Band bottom of a hexagonal array of quantum dots with space group P3₁12

A particle in the infinite continuum has H = −∇²/(4π²) + V. The cell is spanned by two unit vectors 120° apart and a perpendicular one of length 1. With centres in fractional coordinates, V = −15 in balls of radius 0.13 centred at (0.05, 1/3, 29/30), (0.05, 43/60, 1/30), (17/60, 1/3, 11/30), (17/60, 0.95, 19/30), (2/3, 43/60, 0.3) and (2/3, 0.95, 0.7); and V = 0 elsewhere. Bound its least energy E₀.

Bounds are rounded outwards (lower ones down, upper ones up), and each term in a sum's upper bound is rounded up. Percentage widths come from the printed numbers.

The balls fill f = 6×(4π/3)×0.13³/(√3/2) ≈ 0.06376 of the cell. So ⟨V⟩ ≈ −0.9564, its variance is σ² ≈ 13.431, and −15 ≤ E₀ ≤ −0.95. Wave vectors are listed in the reciprocal basis, so exp(2πi G·r) is periodic for integers G = (h, j, l), and |G|² = (4/3)[h² + hj + j² + 0.75l²]. The ground state is periodic, and every wave but the constant has kinetic energy t = |G|² ≥ 1. Temple's bound fails, since 1 − 15 doesn't exceed ⟨V⟩. Capping all those t at 1 lowers H to 1 + V minus the projector on the constant. So E is a lower bound if 1 + V − E is positive, with harmonic mean at least 1. At E = −14.07 that mean is 1/(0.06376/0.07 + 0.93624/15.07) ≈ 1.028.

The Fourier coefficients are V(G) = V f F S, where F = 3(sin x − x cos x)/x³ at x = 2π|G| × radius, and S is the mean of exp(−2πi G·r) over the centres. Let w sum |V(G)|² over a set of equivalent G, so that by Parseval the w total σ². Among the first shells, it vanishes for (0, 0, 1) and (0, 0, 2). Off the constant, H ≥ t − 15, so by the Schur complement any E below −14 with Σ w/(t − 15 − E) ≤ ⟨V⟩ − E is a lower bound. Try E = −14.01, with F and w calculated from unrounded values:

G | count | t | x | F | S | w | w/(t − 0.99) ≤
(1, 0, 0) | 6 | 4/3 | 0.94 | 0.914 | 0.081 − 0.140i | 0.1204 | 0.351
(1, 0, 1) | 12 | 7/3 | 1.25 | 0.853 | 0.408 + 0.028i | 1.335 | 0.994
(1, 1, 0) | 6 | 4 | 1.63 | 0.757 | −0.461 | 0.668 | 0.222
(2, −1, 1) | 6 | 5 | 1.83 | 0.704 | −0.008 + 0.014i | 0.000682 | 0.001
(1, 1, 1) | 6 | 5 | 1.83 | 0.704 | 0.095 + 0.165i | 0.0986 | 0.025
(2, 0, 0) | 6 | 16/3 | 1.89 | 0.687 | −0.202 − 0.349i | 0.420 | 0.097
(1, 0, 2) | 12 | 16/3 | 1.89 | 0.687 | 0.432 − 0.294i | 1.410 | 0.325

The remaining 9.378, or 70% of σ², has t ≥ 19/3 and adds at most 1.756. The total, 3.771, is under ⟨V⟩ − E ≥ 13.053, so E₀ ≥ −14.01, which beats −14.07.

In real space, cut out a ball of radius 0.194 around each dot, with a free (Neumann) wall, which can only lower the energy. These don't overlap, and H ≥ 0 between them. At E = −7.84 the radial solution sin(qr)/r has q ≈ 16.8127, no node, and u′/u ≈ −19.56 at r = 0.13. The outer solution, with decay rate 17.593 and no slope at the wall, has the lower value −19.61 there. Joined, they make a positive u with Hu ≥ Eu, so E₀ ≥ −7.84, which is better than −14.01.

Now keep all waves below t = Λ, and write [g] for a function's matrix in them. Schur's bound subtracts ([V²] − [V]²)/(Λ − 15 − E) from [V]. Capping the kinetic energy at Λ replaces [V] by [1/(Λ + V − E)]⁻¹ − Λ + E, since a positive g is at least [1/g]⁻¹. Either way, E is a lower bound if t plus that matrix has no eigenvalue below E.

waves | Λ | Ritz (upper) | Schur | capped | width/(⟨V⟩ − E₀) | time
1 | 1 | −0.95 | −14.96 | −14.07 | 220% | 4 ms
21 | 4 | −1.61 | −13.86 | −11.54 | 167% | 8 ms
59 | 19/3 | −2.95 | −13.72 | −10.07 | 120% | 22 ms
145 | 12 | −5.17 | −11.02 | −8.22 | 51% | 0.1 s
405 | 25 | −6.70 | −7.81 | −7.38 | 11% | 1.1 s
1057 | 44 | −6.91 | −7.23 | −7.17 | 4.4% | 11 s

So −7.17 ≤ E₀ ≤ −6.91. The table's percentages take ⟨V⟩ − E₀ as 5.9536. From 145 waves on, the width falls about as Λ^−1.9. The Ritz state has kinetic energy 5.2, and 81% of its weight in the balls, which fill 6.4%.

Second-order perturbation theory has Σw/t ≈ 0.090 + 0.572 + 0.167 + 0.0001 + 0.020 + 0.079 + 0.264, plus at most 1.481. Its energy, in [−3.63, −2.14], is provably too high.

At other strengths:

V scaled by | ⟨V⟩ | capped, one wave | E₀ from 405 waves
−1 | 0.96 | 0.05 | [0.302, 0.328]
0.25 | −0.24 | −2.84 | [−0.448, −0.428]
1 | −0.96 | −14.07 | [−7.38, −6.70]
4 | −3.83 | −59.07 | [−50.5, −46.1]